Raising a lower bound with batches of operators: two C–H σ bonds of vinylcyclopropane

Vinylcyclopropane (C₅H₈, SMILES C=CC1CC1, with its heavy atoms numbered from the left). Bond lengths in Å: C4–H10, C4–H11 1.08. We keep 4 electrons in 4 localized RHF/6-31G orbitals, and freeze the other 34. Filled in the mean field: 1 = σ(C4–H10), 2 = σ(C4–H11). Empty: 3 = σ*(C4–H10), 4 = σ*(C4–H11).

Let a_p and b_p remove an up and a down electron from orbital p, and E_pq = a_p†a_q + b_p†b_q. Then H = Σ h_pq E_pq + ½ Σ (pq|rs) (E_pq E_rs − δ_qr E_ps) is defined by these rounded integrals, with h_pq = h_qp and (pq|rs) = (qp|rs) = (rs|pq). Any others are set to zero. That can drop small repulsion integrals, apart from their mean field, which we add to h. With that and the rounding, this H is only a model of the active space. Energies are in millihartree.
h11 = −2155, h22 = −2154, h33 = −1267, h44 = −1266, h12 = −137, h13 = −181, h14 = −48, h23 = −50, h24 = −182, h34 = −43
(11|11) = 690, (11|22) = 404, (11|33) = 643, (11|44) = 415, (22|22) = 690, (22|33) = 415, (22|44) = 643, (33|33) = 647, (33|44) = 425, (44|44) = 648
(12|12) = 17, (13|13) = 158, (14|14) = 21, (23|23) = 21, (24|24) = 158, (34|34) = 22
(11|12) = 17, (11|13) = 2, (11|23) = 29, (11|24) = 98, (11|34) = 4, (22|12) = 17, (22|13) = 98, (22|14) = 29, (22|23) = 2, (22|24) = 2, (22|34) = 4, (33|12) = 12, (33|13) = −10, (33|23) = 22, (33|24) = 104, (44|12) = 12, (44|13) = 104, (44|14) = 22, (44|24) = −10
(12|13) = 9, (12|14) = 16, (12|23) = 16, (12|24) = 9, (12|34) = 15, (13|14) = 4, (13|23) = −5, (13|24) = 42, (13|34) = −7, (14|23) = 14, (14|24) = −5, (14|34) = 18, (23|24) = 4, (23|34) = 18, (24|34) = −7

E₀ is the lowest energy of this finite-basis H for 4 electrons with total spin 0. ⟨H⟩ is linear in the moments γ_pq = ⟨E_pq⟩ and Γ(pq|rs) = ⟨E_pq E_rs⟩ − δ_qr γ_ps, the spin-free one- and two-electron reduced density matrices (RDMs). As H is real, we can take the state to be real, with γ_pq = γ_qp and Γ(pq|rs) = Γ(rs|pq) = Γ(qp|sr). Minimizing ⟨H⟩ over all values of the moments that meet a chosen set of necessary conditions is a semidefinite program, and gives a lower bound (the variational 2-RDM method, or bootstrap).

Our operators are the excitations E_pq, the triplet excitations M_pq = √6 b_p†a_q, the singlet pairs S_pq = b_q a_p + b_p a_q, the triplet pairs T_pq = √6 a_q a_p, the hole pairs S† and T†, and c_p = √2 a_p and c†. The square roots only clear fractions. Averaging a state over all directions of its spin leaves γ and Γ unchanged, so we always do so, for trial states too. Then γ and Γ determine the averages of our operators' products, through ⟨a_p†a_q⟩ = γ_pq/2, ⟨a_p†b_r†b_s a_q⟩ = [2Γ(pq|rs) + Γ(ps|rq)]/6 and ⟨a_p†a_r†a_s a_q⟩ = [Γ(pq|rs) − Γ(ps|rq)]/6, and the same with a and b exchanged.

The N-representability conditions that we impose are:
- Sum rules, two for the number of electrons and one for the total spin: Σ γ_pp = 4, Σ_r Γ(pq|rr) = 3γ_pq and Σ_r Γ(pr|rq) = 0.
- The square O†O has ⟨O†O⟩ ≥ 0 for every real combination O of the operators in a chosen basis, so that their moment matrix ⟨A†B⟩ is positive semidefinite. It has a block for each type of operator, and the constant 1 counts as type E. Complete blocks give the P (S, T), Q (S†, T†) and G (E, M) conditions.

For a cubic operator O, the three-body terms cancel in the anticommutator {O†, O} = O†O + OO†, which we take as its square. So ⟨{O†, O}⟩ ≥ 0 is one more condition on the same moments (Erdahl). Cubic operators in the basis get blocks of their own, with entries ⟨{A†, B}⟩. The blocks Ec and Ma hold the products E_pq c_r (spin 1/2) and M_pq a_r (spin 3/2), and if complete they give the T2 condition. Sc and Ta hold S_pq c_r (spin 1/2) and T_pq a_r (spin 3/2), and give T1. Not all are independent, as S_pq c_r + S_qr c_p + S_rp c_q = 0.

This H is small enough to diagonalize, so we do that first. To make a trial state, we take the main kets of the exact lowest state, and optimize and round their amplitudes. This trial state, which we don't normalize, gives an upper bound. In its kets, pq creates the singlet pair a_p†b_q† + a_q†b_p†, and pp creates a_p†b_p†.
ψ = 1000|11 22⟩ − 88|11 44⟩ − 88|22 33⟩ − 19|13 24⟩ − 11|14 23⟩ + 9|33 44⟩ − 8|11 33⟩ − 8|22 44⟩ − 7|12 33⟩ − 7|12 44⟩ − 2|11 23⟩ − 2|11 34⟩ − 2|14 22⟩ − 2|22 34⟩
Its energy is U ≈ −5686.833, and its correlation energy, counted from its first ket, is 31. The orbitals hold 1.98, 1.98, 0.02 and 0.02 electrons. By the gap we mean U minus the lower bound, and by a gain or loss a rise or fall of the lower bound. We also use E₀ to judge our progress and decide when to stop.

We start with every linear and quadratic operator in the basis. The bound is then −5687.754.

For a large molecule, one solve for each operator is too slow, so here we add batches of up to 4. A candidate is an operator or small group that would give its block a negative eigenvalue at the minimizer, and its square is that of the lowest eigenvector. In each round we shortlist up to 80 candidates, by cheap estimates that use ψ. Choices are made before rounding, and ties or very near ties are broken arbitrarily. Gains, losses and computed bounds follow from the rounded gaps, so a very small gain or loss shows as zero. Moments, matrix entries, weights and other diagnostics are each rounded from unrounded values, so they can disagree in the last digits, or show as zero when small. Numbers are computed in floating point unless they are called proved. Proved bounds are rounded outwards, and the windows between them come from the printed numbers, as do percentages. By the minimizer we mean the optimal moments, taken near their analytic centre if they aren't unique.

If a square averages to −v at the minimizer, forcing it up to zero should raise the bound by about kv²/2, where k is its stiffness. A new operator often gains more than that, since it allows other squares too. One extra solve gives the stiffness of every square: 1/k = gᵀ(∇²Φ)⁻¹g, where g is the gradient of that average with respect to the independent moments, and Φ = −μ Σ log det is the interior-point solver's barrier, summed over the blocks and scalar inequalities, at the central path's point with μ = gap/200.

Candidates can overlap, if they push the minimizer the same way. With C_ij = g_iᵀ(∇²Φ)⁻¹g_j, the overlap of two is C_ij/√(C_ii C_jj), and a batch's joint estimate is the maximum of w·v − wᵀCw/2 over weights w ≥ 0. We fill batches in several ways: by violation per operator, by estimate per operator, by whatever adds most to the joint estimate per operator, and by estimate within each of the two most promising blocks, if that gives a full batch that is new. To offset the factors √6, we divide the violations in blocks Ma and Ta by 1.5 before comparing them. We then solve again for each batch and keep the best. The gains of single candidates and pairs are shown only for comparison, and the pairs are mostly those with the lowest and highest overlaps.

The dual solution is a certificate: it writes ⟨H⟩ as the bound plus nonnegative terms, such as weighted squares. A term's slack is its value in ψ, so the slacks add up to the gap and show where the bound, or ψ, falls short. In a tight certificate, an operator's square can therefore have a large weight only if the operator nearly annihilates ψ. A certificate's split into squares isn't unique, so squares that we quote in different places can come from different splits.

Round 1. The gap is 0.921.
The candidates in any of the batches:
add | lowest eigenvector of the enlarged matrix | eigenvalue −v | eigenvector's square in ψ | k | kv²/2 | gain
M31a3, M32a4, M42a3 | 0.7 M31a3 − 0.7 M32a4 − 0.2 M42a3 | −0.0038 | 0.00037 | 130000 | 0.94 | 0.643
M31a4, M41a3, M42a4 | 0.7 M42a4 − 0.7 M41a3 − 0.2 M31a4 | −0.0038 | 0.00037 | 130000 | 0.94 | 0.642
S14c3, S33c2, S34c1, S44c2 | 0.7 S44c2 − 0.6 S34c1 + 0.4 S14c3 − 0.2 S33c2 | −0.0055 | 0.00045 | 64000 | 1.0 | 0.659
S23c4 | S23c4 | −0.0010 | 0.00008 | 110000 | 0.055 | 0.019
S33c2, S34c1, S44c2 | 0.7 S44c2 − 0.7 S34c1 − 0.2 S33c2 | −0.0047 | 0.00047 | 47000 | 0.52 | 0.421
Some pairs of them:
one | other | overlap | gain from both
M31a3, M32a4, M42a3 | M31a4, M41a3, M42a4 | 1.00 | 0.669
M31a3, M32a4, M42a3 | S33c2, S34c1, S44c2 | 0.84 | 0.661
M31a4, M41a3, M42a4 | S14c3, S33c2, S34c1, S44c2 | 0.97 | 0.659
S23c4 | S33c2, S34c1, S44c2 | −0.23 | 0.512
The batches:
filled by | candidates | sum of estimates | joint estimate | gain
most violated | S33c2, S34c1, S44c2; S23c4 | 0.575 | 0.68 | 0.512
highest estimates | M31a3, M32a4, M42a3; S23c4 | 0.995 | 1.0 | 0.643
best joint estimate | M31a4, M41a3, M42a4; S23c4 | 0.995 | 1.0 | 0.642
block Sc only | S14c3, S33c2, S34c1, S44c2 | 1.0 | 1.0 | 0.659
We keep S14c3, S33c2, S34c1 and S44c2. Since S33c2 takes an electron from the nearly empty σ*(C4–H10), and its adjoint puts an electron into the nearly full σ(C4–H11), both nearly annihilate ψ, and its square averages to only 0.12 there. The new certificate has S33c2 in the square of S34c1 − 0.68 S44c2 + 0.26 S33c2 − 0.16 S14c3, with weight 110, and its cross terms with S33c2 supply 18 of the coefficient 84 of Γ(13|42) in ⟨H⟩.

Round 2. The gap is 0.262.
Slack in each block or other part of the certificate, leaving out any that rounds to zero: E 0.167, M 0.017, S 0.006, S† 0.009, T 0.014, T† 0.014, Sc 0.035.
Terms with most slack, taking at most one from each block: the square of E24 + 0.96 E33 + 0.95 E11 − 1.9 + … with weight 147 has 0.09; the square of S14c3 + 0.94 S44c2 − 0.36 S34c1 − 0.18 S33c2 with weight 76 has 0.028.
The candidates in any of the batches:
add | eigenvector | −v | in ψ | k | kv²/2 | gain
M12a4, M43a4 | 0.8 M12a4 − 0.6 M43a4 | −0.00027 | 0.000094 | 340000 | 0.012 | 0.010
M21a3, M33a4 | 0.8 M33a4 + 0.6 M21a3 | −0.00028 | 0.00011 | 280000 | 0.011 | 0.012
S12c4 | 0.6 S44c2 + 0.5 S14c3 − 0.5 S34c1 − 0.3 S12c4 + … | −0.00050 | 0.00031 | 81000 | 0.010 | 0.024
S22c1 | 0.8 S44c2 + 0.5 S34c1 + 0.4 S14c3 + 0.006 S22c1 + … | −0.00015 | 0.00034 | 430000 | 0.005 | 0.008
S22c3 | 0.7 S14c3 + 0.6 S44c2 − 0.3 S34c1 + 0.07 S22c3 + … | −0.00065 | 0.00049 | 98000 | 0.021 | 0.045
S22c4 | 0.8 S34c1 + 0.5 S14c3 − 0.4 S22c4 + 0.1 S33c2 + … | −0.00023 | 0.00021 | 71000 | 0.002 | 0.005
S23c1 | 0.8 S23c1 + 0.4 S34c1 − 0.4 S44c2 + 0.1 S33c2 + … | −0.00072 | 0.00025 | 36000 | 0.009 | 0.012
S23c4 | S23c4 + 0.2 S44c2 + 0.09 S14c3 − 0.04 S34c1 + … | −0.00055 | 0.00011 | 42000 | 0.006 | 0.010
S44c3 | 0.7 S14c3 + 0.6 S44c2 − 0.3 S34c1 − 0.01 S44c3 + … | −0.00082 | 0.00050 | 69000 | 0.023 | 0.047
Some pairs of them:
one | other | overlap | gain from both
M12a4, M43a4 | M21a3, M33a4 | 0.79 | 0.020
M12a4, M43a4 | S44c3 | −0.17 | 0.060
S22c1 | S44c3 | −0.24 | 0.057
S22c3 | S44c3 | 0.76 | 0.051
The batches:
filled by | candidates | sum of estimates | joint estimate | gain
most violated | S44c3; S23c1; S22c3; S23c4 | 0.059 | 0.036 | 0.078
highest estimates | S44c3; S22c3; S12c4; S23c1 | 0.063 | 0.036 | 0.079
best joint estimate | S44c3; S22c1; S23c1; S22c4 | 0.039 | 0.051 | 0.097
block Ma only | M12a4, M43a4; M21a3, M33a4 | 0.023 | 0.013 | 0.020
We keep S22c1, S22c4, S23c1 and S44c3. The new certificate has S22c1 in the square of S14c3 + 0.87 S34c1 + 0.49 S44c2 + 0.005 S22c1 + …, with weight 93, and its cross terms with S22c1 supply −1.8 of the coefficient −10 of Γ(14|24) in ⟨H⟩.

Round 3. The gap is 0.165.
Slack by part: E 0.078, M 0.008, S 0.011, S† 0.014, T 0.012, T† 0.011, Sc 0.031.
Terms with most slack: the square of E24 + 0.98 E13 − 0.52 E11 + 1.04 + … with weight 167 has 0.042; the square of S14c3 + 0.61 S34c1 + 0.53 S44c2 − 0.11 S23c1 + … with weight 130 has 0.020; the square of T13 + 0.95 T24 − 0.14 T23 − 0.13 T14 + … with weight 56 has 0.012.
The candidates in any of the batches:
add | eigenvector | −v | in ψ | k | kv²/2 | gain
M12a4, M43a4 | 0.8 M12a4 − 0.6 M43a4 | −0.00013 | 0.000094 | 700000 | 0.006 | 0.007
M21a2, M42a3 | M21a2 − 0.09 M42a3 | −0.00011 | 0.000029 | 850000 | 0.005 | 0.005
S13c2 | 0.7 S22c4 + 0.4 S23c1 − 0.4 S13c2 + 0.3 S44c2 + … | −0.00030 | 0.00011 | 270000 | 0.012 | 0.017
S14c2 | 0.7 S44c2 + 0.6 S14c2 + 0.5 S23c1 − 0.1 S22c4 + … | −0.00018 | 0.00023 | 35000 | 0.001 | 0.003
S24c3 | 0.7 S44c2 + 0.5 S34c1 + 0.5 S24c3 − 0.1 S23c1 + … | −0.00038 | 0.000040 | 380000 | 0.027 | 0.044
S34c2 | 0.8 S44c2 + 0.5 S34c1 − 0.4 S34c2 − 0.07 S22c4 + … | −0.00040 | 0.000064 | 160000 | 0.013 | 0.028
S44c1 | 0.8 S44c2 + 0.5 S34c1 + 0.09 S44c1 − 0.09 S14c3 + … | −0.00047 | 0.000059 | 320000 | 0.035 | 0.048
Some pairs of them:
one | other | overlap | gain from both
M12a4, M43a4 | M21a2, M42a3 | 0.63 | 0.011
S14c2 | S44c1 | −0.22 | 0.054
S24c3 | S34c2 | 0.75 | 0.046
S34c2 | S44c1 | 0.19 | 0.053
The batches:
filled by | candidates | sum of estimates | joint estimate | gain
most violated | S44c1; S34c2; S24c3; S13c2 | 0.087 | 0.058 | 0.071
highest estimates | S44c1; S24c3; S34c2; S13c2 | 0.087 | 0.058 | 0.071
best joint estimate | S44c1; S13c2; S24c3; S14c2 | 0.075 | 0.064 | 0.074
block Ma only | M12a4, M43a4; M21a2, M42a3 | 0.011 | 0.007 | 0.011
We keep S13c2, S14c2, S24c3 and S44c1. Since S44c1 takes an electron from the nearly empty σ*(C4–H11), and its adjoint puts an electron into the nearly full σ(C4–H10), both nearly annihilate ψ, and its square averages to only 0.12 there. The new certificate has S44c1 in the square of S44c2 − 0.5 S14c3 − 0.32 S24c3 + 0.13 S44c1 + …, with weight 83, and its cross terms with S44c1 supply −86 of the coefficient −274 of γ12 in ⟨H⟩.

Round 4. The gap is 0.091.
Slack by part: E 0.041, M 0.019, S 0.002, S† 0.013, Sc 0.016.
Terms with most slack: the square of E24 + 0.44 E13 − 0.21 E11 + 0.42 + … with weight 343 has 0.031; the square of M13 + 0.13 M11 + 0.12 M24 + 0.11 M33 + … with weight 164 has 0.018.
The candidates in any of the batches:
add | eigenvector | −v | in ψ | k | kv²/2 | gain
M12a3, M21a2, M21a3, M31a3 | 0.7 M21a3 + 0.5 M21a2 − 0.5 M31a3 + 0.08 M12a3 | −0.00061 | 0.000065 | 30000 | 0.006 | 0.004
S11c2 | 0.8 S24c3 − 0.4 S44c2 + 0.3 S23c1 − 0.006 S11c2 + … | −0.00012 | 0.000035 | 1100000 | 0.008 | 0.012
S11c3, S33c1 | 0.5 S33c1 + 0.5 S11c3 + 0.5 S23c1 + 0.5 S24c3 + … | −0.00062 | 0.00017 | 52000 | 0.010 | 0.021
S11c4 | 0.7 S24c3 + 0.6 S13c2 + 0.4 S22c4 − 0.1 S11c4 + … | −0.00034 | 0.000067 | 77000 | 0.004 | 0.011
S23c4 | 0.7 S23c4 − 0.5 S22c4 + 0.3 S13c2 − 0.2 S14c2 + … | −0.00049 | 0.00010 | 48000 | 0.006 | 0.009
S33c1 | 0.7 S23c1 + 0.5 S33c1 + 0.3 S24c3 + 0.2 S22c4 + … | −0.00035 | 0.00015 | 48000 | 0.003 | 0.015
S34c2 | 0.7 S34c2 + 0.5 S22c4 − 0.3 S13c2 + 0.3 S14c2 + … | −0.00042 | 0.00014 | 56000 | 0.005 | 0.009
Some pairs of them:
one | other | overlap | gain from both
M12a3, M21a2, M21a3, M31a3 | S23c4 | 0.94 | 0.009
S11c2 | S34c2 | 0.12 | 0.025
S11c4 | S34c2 | 0.73 | 0.019
S23c4 | S34c2 | 0.97 | 0.009
The batches:
filled by | candidates | sum of estimates | joint estimate | gain
most violated | S23c4; S34c2; S33c1; S11c4 | 0.018 | 0.006 | 0.028
highest estimates | S11c2; S23c4; S11c3, S33c1 | 0.024 | 0.015 | 0.035
best joint estimate | S11c2; S34c2; S11c3, S33c1 | 0.023 | 0.015 | 0.035
block Ma only | M12a3, M21a2, M21a3, M31a3 | 0.006 | 0.006 | 0.004
We keep S11c2, S11c3, S23c4 and S33c1. To see why S34c1 and S11c2 go together, note that S34c1|13 24⟩ = −0.5 S11c2|11 22⟩ and S34c1|14 23⟩ = −0.5 S11c2|11 22⟩. In ψ, |13 24⟩, |14 23⟩ and |11 22⟩ have amplitudes −19, −11 and 1000, so they cancel in S34c1 − 0.015 S11c2. Its square averages to 0.0018 in ψ, against 0.0036 for S34c1 alone.

With 16 operators added, the bound is −5686.889 and the gap is 0.056. We stop here, because little is left to gain in this way.

Gains from completing one block: Ec → 0.031; Ma → 0.007; Sc → 0.007; Ta → 0.000.
Completing every cubic block would leave a gap of 0.025.

The sum-of-squares certificate for the conditions that we chose, rounded to rational numbers and verified in exact arithmetic, proves E₀ ≥ −5686.889. These are some of its main squares:
weight | operator | slack
260 | S44 − 0.14 S34 + 0.09 S22 + 0.07 S33 + … | 0.005
250 | S33 − 0.24 S34 + 0.09 S11 + 0.04 S24 + … | 0.006
146 | E24 + 0.86 E13 + 0.14 E14 + 0.11 E42 + … | 0.015
249 | S34c1 + 0.82 S24c3 + 0.37 S14c3 + 0.18 S23c4 + … | 0.005
147 | S14c3 − 0.53 S23c1 + 0.51 S23c4 + 0.44 S24c3 + … | 0.006
65 | S33c1 − 0.87 S23c4 − 0.34 S22c4 + 0.3 S11c3 + … | 0.001
Note that E24|11 44⟩ = E42|11 22⟩. These kets have amplitudes −88 and 1000 in ψ, so they cancel in E24 + 0.088 E42. Its square averages to 0.0016 in ψ, against 0.017 for E24 alone.

With the trial state, we have proved −5686.889 ≤ E₀ ≤ −5686.833, a window of 0.056, or 0.18% of ψ's correlation energy. Our earlier diagonalization gave E₀ ≈ −5686.858, so the lower bound is off by 0.031 and the upper by 0.025.